The saturation field of the spin-(1, ½, ½, ½) Heisenberg AB₃ chain

Each cell n ∈ ℤ has spins aₙ, bₙ, cₙ and dₙ of lengths 1, ½, ½ and ½ (ħ = 1), and

H = H₀ − h Sᶻ_total, with H₀ = Σₙ [aₙ·bₙ + aₙ·cₙ + aₙ·dₙ + bₙ·aₙ₊₁ + cₙ·aₙ₊₁ + dₙ·aₙ₊₁].

Bracket h_sat, the least h at which the polarized state is a ground state.

Upper bounds are rounded up, after adding a tiny safety margin.

The polarized state has ⟨H₀⟩ = 3 per cell. A magnon (one spin lowered by a step) of momentum k costs an eigenvalue of h + T, where the Hermitian matrix T has

T_aa = −3, T_bb = −2, T_cc = −2, T_dd = −2, T_ab = 0.5√2 (1 + e^(−ik)), T_ac = 0.5√2 (1 + e^(−ik)), T_ad = 0.5√2 (1 + e^(−ik)), T_bc = 0, T_bd = 0, T_cd = 0.

With u = cos k, det(h + T) = (h − 2)²(h² − 5h − 3u + 3). This is h(h − 5)(h − 2)² at k = 0 and (h − 3)(h − 2)³ at k = π. Over all k, the largest root in h occurs at k = 0. Below it a magnon lowers the energy, so h_sat ≥ h₁ = 5, where det(h + T) = −27(u − 1).

For each spin let ν = s − Sᶻ and β = S⁺/√(2s). Then, summing the quadratic form over sites, H = const + β†(h + T)β + V, with

V = Σₙ [ν(aₙ)ν(bₙ) + ν(aₙ)ν(cₙ) + ν(aₙ)ν(dₙ) + ν(bₙ)ν(aₙ₊₁) + ν(cₙ)ν(aₙ₊₁) + ν(dₙ)ν(aₙ₊₁) + (h − 3) ν(aₙ)(ν(aₙ) − 1)/2].

At h = 5, with |A|² = A†A, β†(h + T)β = Σₙ [(1/12) |a⁺ₙ + 6b⁺ₙ + a⁺ₙ₊₁|² + (1/12) |a⁺ₙ + 6c⁺ₙ + a⁺ₙ₊₁|² + (1/12) |a⁺ₙ + 6d⁺ₙ + a⁺ₙ₊₁|² + (1/4) |a⁺ₙ − a⁺ₙ₊₁|²]. Every part is nonnegative at h₁, so h_sat = h₁ exactly.

For comparison, H is the sum of the translates of

K = a₁·b₁ + a₁·c₁ + a₁·d₁ + b₁·a₂ + c₁·a₂ + d₁·a₂ − h[(1/2) (aᶻ₁ + aᶻ₂) + bᶻ₁ + cᶻ₁ + dᶻ₁],

whose polarized state lies below all its states with 1, 2, 3 and 4 magnons beyond h ≈ 5.00000, 4.387, 3.836 and 3.374 respectively (no larger number needs more than the highest of these), so h_sat ≤ 5.00001.

With coupling g on dₙ·aₙ₊₁, the cluster b₁…d₂ confirms each h₁ as h_sat to 0.00001:

g | h₁ | reached at
−1 | 4 | k = 0
0.25 | (47 + √609)/16 ≈ 4.4799 | k = 0
0.5 | (25 + √145)/8 ≈ 4.6302 | k = 0
1.5 | (31 + √161)/8 ≈ 5.4611 | k = 0
2 | 6 | k = 0
3 | 5 + √5 ≈ 7.2361 | k = 0